Density-matrix bounds for thiirene (C₂H₂S) as its C–S bonds stretch, (8e, 7o)

The model geometry is planar C2v, with these bond lengths in Å: C1–C2 1.28; each C–S 1.84; C1–H1, C2–H2 1.08. Angle: H1–C1–C2 152°. From there C1–S and C2–S are set to r = 1.7, 1.84, 2, 2.2, 2.4, 2.6 and 2.9 Å, with the other exactly given coordinates fixed. At each point H is the Coulomb Hamiltonian of 8 electrons in the 7 natural orbitals of a ¹A₁ CASSCF/cc-pVDZ solution, with 11 inner orbitals (7 a₁, 1 b₁, 3 b₂) kept full. This finite model is defined by its integrals in double precision, and its lower bounds say nothing about the continuum.

Orbitals at 1.84 Å (C2v labels; main atomic weights):
1 (b₁): S 3pπ
2 (b₂): mixed; S 3p 64%, C 2p 27%
3 (a₁): σ(C–S); C 2p 48%, S 3p 45%
4 (b₁): π(C1–C2); C 2p 97%
5 (a₂): π*(C1–C2); C 2p 100%
6 (b₂): σ*(C–S); C 2p 50%, S 3p 36%
7 (a₁): σ*(C–S); S 3p 50%, C 2p 27%

E(r) is H's lowest singlet eigenvalue, in millihartree (mEh) from −474.321 hartree. The correlation energy will mean its depth below the restricted Hartree–Fock solution of H that is reached from Φ, the closed-shell determinant of these orbitals with most weight in that state. How do the lower bounds hold up along this path, and do MP2 or coupled cluster fall below them?

Energy bounds are rounded outwards (lower ones down, upper ones up), and MP2, CCSD and CCSD(T) energies towards E. The bounds' gaps, and the percentages that follow, come from the printed numbers.

⟨H⟩ is linear in the one- and two-electron density matrices (the moments), so its minimum under conditions that every state obeys is a lower bound, here certified in interval arithmetic. The minimizing moments are called the optimum. With annihilators a, occupations n = a†a and their total N, ⟨B†B⟩ ≥ 0 for any linear combination B of monomials aa (D), a†a† (Q) or a†a (G). For aaa (T1) or a†aa (T2), the three-electron terms cancel in ⟨B†B + BB†⟩ ≥ 0. The moments are spin-invariant, and obey the sum rules ⟨X(N − 8)⟩ = ⟨XS_z⟩ = 0 for X = 1 or a†a.

Full CI gives the trial state Ψ (¹A₁), which is numerically exact, so the gaps below are the lower bounds' own slack.
r | natural occupations | weight of Φ | correlation energy | E ≤
1.7 Å | 2.00 1.97 1.97 1.92 0.08 0.04 0.02 | 0.93 | 78.2 | −61.989
1.84 Å | 2.00 1.96 1.96 1.92 0.08 0.06 0.03 | 0.92 | 86.2 | −86.521
2 Å | 2.00 1.94 1.94 1.92 0.08 0.07 0.05 | 0.90 | 94.9 | −84.527
2.2 Å | 2.00 1.93 1.92 1.91 0.09 0.08 0.07 | 0.88 | 102 | −63.109
2.4 Å | 1.99 1.92 1.92 1.88 0.11 0.10 0.08 | 0.86 | 103 | −36.782
2.6 Å | 1.96 1.92 1.91 1.87 0.14 0.12 0.08 | 0.84 | 99.0 | −14.479
2.9 Å | 1.92 1.89 1.88 1.85 0.27 0.11 0.08 | 0.79 | 98.4 | 2.012

Lower bounds, with each gap as a share of the correlation energy:
r | DQ | DQG | DQG+T1 | DQG+T1+T2
1.7 Å | −307 (313%) | −69.32 (9.4%) | −64.96 (3.8%) | −62.494 (0.65%)
1.84 Å | −396 (359%) | −94.79 (9.6%) | −89.92 (3.9%) | −87.236 (0.83%)
2 Å | −482 (419%) | −94.29 (10%) | −88.65 (4.3%) | −85.530 (1.1%)
2.2 Å | −558 (485%) | −75.48 (12%) | −68.50 (5.3%) | −64.491 (1.4%)
2.4 Å | −610 (557%) | −52.42 (15%) | −43.83 (6.8%) | −38.500 (1.7%)
2.6 Å | −657 (649%) | −32.64 (18%) | −22.73 (8.3%) | −16.406 (1.9%)
2.9 Å | −722 (736%) | −13.03 (15%) | −4.53 (6.6%) | 0.300 (1.7%)
mean seconds | 0.04 | 0.09 | 0.2 | 0.8

Next is the DQG optimum, uncertified. An eigenvalue is the least value of a condition's mean square over B with coefficients of norm 1 (– if above −10⁻⁵). At 2.9 Å another singlet is so close that the optimum may resemble a mixture of states.
r | DQG gap | largest difference from Ψ's occupations | T1 eigenvalue | T2 eigenvalue | gap closed by T1
1.7 Å | 7.331 | 0.012 | −0.0069 | −0.011 | 59%
1.84 Å | 8.269 | 0.012 | −0.0083 | −0.014 | 59%
2 Å | 9.763 | 0.016 | −0.012 | −0.020 | 58%
2.2 Å | 12.371 | 0.028 | −0.015 | −0.027 | 56%
2.4 Å | 15.638 | 0.037 | −0.023 | −0.038 | 55%
2.6 Å | 18.161 | 0.059 | −0.031 | −0.048 | 55%
2.9 Å | 15.042 | 0.087 | −0.027 | −0.044 | 57%

At 1.84 Å, Ψ has the leading weights |2222000⟩ 0.918, |2220200⟩ 0.031, |2112011⟩ 0.014 (digits are occupations of that point's natural orbitals, in order). The DQG optimum violates T2, for example on orbitals 2 [mixed], 3 [σ(C–S)] and 6, 7 [σ*(C–S)]. Take B₁ = a†₆↓a₇↑a₂↑ and B₂ = a†₆↓a₆↑a₃↑ (braces are anticommutators).
rounded mean of | Ψ | DQG
{B₁†, B₁} = n₂↑(1−n₆↓)n₇↑ + (1−n₂↑)n₆↓(1−n₇↑) = n₆↓ − n₂↑n₆↓ + n₂↑n₇↑ − n₆↓n₇↑ | 0.0164 | 0.0248
{B₂†, B₂} = n₃↑n₆↑(1−n₆↓) + (1−n₃↑)(1−n₆↑)n₆↓ | 0.0111 | 0.0027
{B₁†, B₂} = [(1−n₆↓) + n₆↓]a†₂↑a†₇↑a₆↑a₃↑ = a†₂↑a†₇↑a₆↑a₃↑ | −0.0120 | −0.0133
In the last column the cross term's size exceeds the Cauchy–Schwarz limit √(0.0248×0.0027) = 0.0082. For B = B₁ + 2B₂, ⟨B†B + BB†⟩ = 0.0248 + 4×0.0027 − 4×0.0133 = −0.0176, against 0.0128 in Ψ. Alone, this 2×2 block gives E ≥ −94.64, closing 1.8% of the gap.

That optimum also violates T1, for example on orbitals 2 [mixed], 3 [σ(C–S)], 4 [π(C1–C2)], 5 [π*(C1–C2)] and 6, 7 [σ*(C–S)]. Take B₁ = a₇↑a₆↑a₅↓, B₂ = a₅↑a₃↑a₂↓ and B₃ = a₇↑a₄↓a₃↑, with {B₁†, B₂} = 0.
rounded mean of | Ψ | DQG
{B₁†, B₁} = n₅↓n₆↑n₇↑ + (1−n₅↓)(1−n₆↑)(1−n₇↑) = 1 − n₅↓ − n₆↑ − n₇↑ + n₅↓n₆↑ + n₅↓n₇↑ + n₆↑n₇↑ | 0.924 | 0.928
{B₂†, B₂} = n₂↓n₃↑n₅↑ + (1−n₂↓)(1−n₃↑)(1−n₅↑) | 0.042 | 0.038
{B₃†, B₃} = n₃↑n₄↓n₇↑ + (1−n₃↑)(1−n₄↓)(1−n₇↑) | 0.008 | 0.004
{B₁†, B₃} = [n₇↑ + (1−n₇↑)]a†₅↓a†₆↑a₄↓a₃↑ = a†₅↓a†₆↑a₄↓a₃↑ | 0.057 | 0.069
{B₂†, B₃} = −[n₃↑ + (1−n₃↑)]a†₂↓a†₅↑a₇↑a₄↓ = −a†₂↓a†₅↑a₇↑a₄↓ | 0.006 | 0.014
For B = B₁ + 3B₂ − 9B₃, the last column gives ⟨B†B + BB†⟩ = 0.928 + 9×0.038 + 81×0.004 − 18×0.069 − 54×0.014 = −0.404, against 0.600 in Ψ. Alone, this 3×3 block gives E ≥ −94.73, closing 0.7% of the gap.

At 2.6 Å, where the DQG gap is largest in mEh, Ψ has the leading weights |2222000⟩ 0.842, |2211110⟩ 0.045, |2022002⟩ 0.023. The DQG optimum violates T1, for example on orbitals 3 [S 3p], 4 [σ(C–S)] and 6 [mixed]. Take B₁ = a₆↑a₄↓a₄↑ and B₂ = a₆↑a₃↓a₃↑.
rounded mean of | Ψ | DQG
{B₁†, B₁} = n₄↑n₄↓n₆↑ + (1−n₄↑)(1−n₄↓)(1−n₆↑) = 1 − n₄↑ − n₄↓ − n₆↑ + n₄↑n₄↓ + n₄↑n₆↑ + n₄↓n₆↑ | 0.012 | 0.016
{B₂†, B₂} = n₃↑n₃↓n₆↑ + (1−n₃↑)(1−n₃↓)(1−n₆↑) | 0.044 | 0.008
{B₁†, B₂} = [n₆↑ + (1−n₆↑)]a†₄↑a†₄↓a₃↓a₃↑ = a†₄↑a†₄↓a₃↓a₃↑ | 0.017 | 0.029
In the last column the cross term's size exceeds the Cauchy–Schwarz limit √(0.016×0.008) = 0.011. For B = B₁ − B₂, ⟨B†B + BB†⟩ = 0.016 + 0.008 − 2×0.029 = −0.034, against 0.022 in Ψ. Alone, this 2×2 block gives E ≥ −32.03, closing 3.4% of the gap.

That optimum also violates T2, for example on orbitals 4 [σ(C–S)], 5 [σ*(C–S)] and 6 [mixed]. Take B₁ = a†₄↓a₆↑a₅↑ and B₂ = a†₅↓a₆↑a₄↑.
rounded mean of | Ψ | DQG
{B₁†, B₁} = (1−n₄↓)n₅↑n₆↑ + n₄↓(1−n₅↑)(1−n₆↑) = n₄↓ − n₄↓n₅↑ − n₄↓n₆↑ + n₅↑n₆↑ | 0.871 | 0.908
{B₂†, B₂} = n₄↑(1−n₅↓)n₆↑ + (1−n₄↑)n₅↓(1−n₆↑) | 0.012 | 0.010
{B₁†, B₂} = −[n₆↑ + (1−n₆↑)]a†₅↑a†₅↓a₄↓a₄↑ = −a†₅↑a†₅↓a₄↓a₄↑ | 0.082 | 0.161
In the last column the cross term's size exceeds the Cauchy–Schwarz limit √(0.908×0.010) = 0.095. For B = B₁ − 4B₂, ⟨B†B + BB†⟩ = 0.908 + 16×0.010 − 8×0.161 = −0.220, against 0.407 in Ψ. Alone, this 2×2 block gives E ≥ −32.20, closing 2.4% of the gap.

At 2.9 Å, Ψ has the leading weights |2222000⟩ 0.785, |2220200⟩ 0.066, |2202200⟩ 0.048. The DQG optimum violates T1, for example on orbitals 2 [σ(C–S)], 5 [S 3p] and 6 [mixed]. Take B₁ = a₆↑a₅↓a₅↑ and B₂ = a₆↑a₂↓a₂↑.
rounded mean of | Ψ | DQG
{B₁†, B₁} = n₅↑n₅↓n₆↑ + (1−n₅↑)(1−n₅↓)(1−n₆↑) = 1 − n₅↑ − n₅↓ − n₆↑ + n₅↑n₅↓ + n₅↑n₆↑ + n₅↓n₆↑ | 0.823 | 0.817
{B₂†, B₂} = n₂↑n₂↓n₆↑ + (1−n₂↑)(1−n₂↓)(1−n₆↑) | 0.003 | 0.012
{B₁†, B₂} = [n₆↑ + (1−n₆↑)]a†₅↑a†₅↓a₂↓a₂↑ = a†₅↑a†₅↓a₂↓a₂↑ | −0.027 | −0.150
In the last column the cross term's size exceeds the Cauchy–Schwarz limit √(0.817×0.012) = 0.099. For B = B₁ + 4B₂, ⟨B†B + BB†⟩ = 0.817 + 16×0.012 − 8×0.150 = −0.191, against 0.655 in Ψ. Alone, this 2×2 block, the better of two tried, gives E ≥ −12.15, closing 5.9% of the gap.

MP2, CCSD (iterated from the CISD amplitudes) and CCSD(T) are floating-point values for the same H, on the restricted Hartree–Fock solution that Φ relaxes to.
r | HOMO–LUMO gap (hartree) | MP2 | CCSD | CCSD(T)
1.7 Å | 0.51 | −39.3 | −61.33 | −61.69
1.84 Å | 0.53 | −61.8 | −85.65 | −86.09
2 Å | 0.51 | −57.8 | −83.14 | −83.81
2.2 Å | 0.47 | −33.5 | −60.7 | −61.87
2.4 Å | 0.42 | −4.6 | −33.8 | −35.13
2.6 Å | 0.38 | 16.9 | −12.1 | −13.08
2.9 Å | 0.36 | 32.9 | 4.00 | 3.17
All the values shown lie above the upper bounds, and so above E.

One point's lower bound and another's upper bound enclose E(2.9 Å) − E(1.84 Å), which the trial energies put at 88.533.
conditions | at least | at most | width over that
DQG | −13.03 − (−86.521) = 73.491 | 2.012 − (−94.79) = 96.802 | 26%
DQG+T1 | −4.53 − (−86.521) = 81.991 | 2.012 − (−89.92) = 91.932 | 11%
DQG+T1+T2 | 0.300 − (−86.521) = 86.821 | 2.012 − (−87.236) = 89.248 | 2.7%
DQG+T1+T2 proves that 1.84 Å is the lowest of these points in this orbital space, whereas DQG+T1 cannot rule out 2 Å.